Torsional levels of furan-2-carboxamide

Let φ be the O–C–C–O dihedral angle of furan-2-carboxamide (SMILES NC(=O)c1ccco1). In cm⁻¹, on 2π-periodic functions,

H = −F d²/dφ² + V, F = 0.688, V = 1602 + 385 cos φ − 1149 cos 2φ + 182 cos 3φ + 141 cos 4φ + 27 cos 5φ.

V was fitted to MP2/def2-TZVP energies along a relaxed scan (rms error 30 cm⁻¹), and F to the inverse reduced moment of inertia; the rounded numbers define H. Let E₀ < E₁ < … be the levels whose states are even in φ. Bound the ground level E₀ and the spacings above it, and find what they prove about the shape of furan-2-carboxamide. All claims are about this model, not about experiment.

Bounds, including derived ones, the tabulated min U and any figure marked "at least" or "at most", are rounded outwards (lower ones down, upper ones up). Percentages come from the printed numbers.

Between 0° and 180°, V peaks at 0° (1188.0) and 90° (2892.0). The well at 12° has V = 1184.007 and V″ = 681.202, so its harmonic quantum is √(2·0.688·681.202) = 30.616 and its harmonic ground level 1199.315. The well at 180° has V = 0.000 and V″ = 5038.00, so its harmonic quantum is √(2·0.688·5038.00) = 83.260 and its harmonic ground level 41.630.

For any S(φ), Barta's inequality with exp S gives E₀ ≥ min U, where U = V − 0.688(S″ + S′²). A cosine series S makes U a polynomial in cos φ, whose minimum is checked by Sturm's theorem.

S = −60.3 cos φ gives U ≈ 351.1850 + 343.5136 cos φ + 101.8150 cos 2φ + 182.0000 cos 3φ + 141.0000 cos 4φ + 27.0000 cos 5φ, with the minima 230 at 57° and 41.4745 at 175°.

S = −62.305 cos φ − 0.497 cos 2φ gives a U with the minima 41.6447 at 60° and 41.4862 at 175°.

S = −62.86963 cos φ − 0.142755 cos 2φ + 0.218644 cos 3φ gives a U with the minima 41.507605 at 65°, 41.507602 at 171° and 41.507600 at 180°.

cosines in S | best min U found | distance to the upper bound 41.507947, relative to the zero-point energy 41.5 | time
1 | 41.474 | 0.082% | 80 ms
2 | 41.486 | 0.053% | 100 ms
3 | 41.50760 | 0.00084% | 200 ms

Excited levels need another argument. Keep cos mφ for m ≤ M. Within the omitted waves H ≥ 0.688m², and only the first 5 of them couple back, so a finite matrix bounds every level from below. That floor passes E₈ only from m ≈ √(1193/0.688) = 41.6. The upper ends are Ritz values, and the results after this table use M = 70. Rows that would repeat the one above are left out.

M | E₀ | E₈ | time
10 | [−283, 60] | [198, 2459] | 9 ms
20 | [−68, 42] | [473, 1401] | 20 ms
30 | [41.50779, 41.50799] | [794, 1242] | 30 ms
40 | [41.507946, 41.507947] | [1078, 1193] | 40 ms
50 | [41.507946, 41.507947] | [1192.854979, 1192.854980] | 50 ms

In this table Barta's bound with 3 cosines is passed at M = 30. The lowest harmonic level, 41.630, is too high by at least 0.12.

With E₁ in [206.5544, 206.5545], the spacing E₁ − E₀ is 165.04 to 165.05. The same truncation works in the other sector, where the bounds are subtracted before rounding. Among sin mφ, the lowest level is 82.770 to 82.771 above E₀. E₀ is about 1146.5 below the lowest peak, at 0°.

Which levels belong to the well at 12°? A Ritz vector's residual, over the certified distance to the neighbouring levels, bounds the error in any probability (Davis–Kahan), here by 3×10⁻⁷. The weights from 0° to 90°, with its symmetric images, are:

level | energy | weight
E₀ | [41.507946, 41.507947] | ≤ 0.001
E₁ | [206.5544, 206.5545] | ≤ 0.001
E₂ | [369.6074, 369.6075] | ≤ 0.001
E₅ | [846.3138, 846.3139] | ≤ 0.001
E₆ | [1000.8443, 1000.8444] | ≤ 0.001
E₇ | [1153.0463, 1153.0464] | ≤ 0.001
E₈ | [1192.854979, 1192.854980] | ≥ 0.999

The omitted levels, E₃ to E₄, have weights of at most 0.001. So E₈ is the first of these levels to lie mostly in that range, and it is below the well's rim, 2892.0. That conformer of furan-2-carboxamide is 1151.3 to 1151.4 cm⁻¹ above the ground level. Against the well at 180°, the minima alone would say 1184.01, and the harmonic levels 1157.69.

Gaps and ratios use the printed bounds unless stated. Intermediate decimals and uncertified values are each rounded from full precision.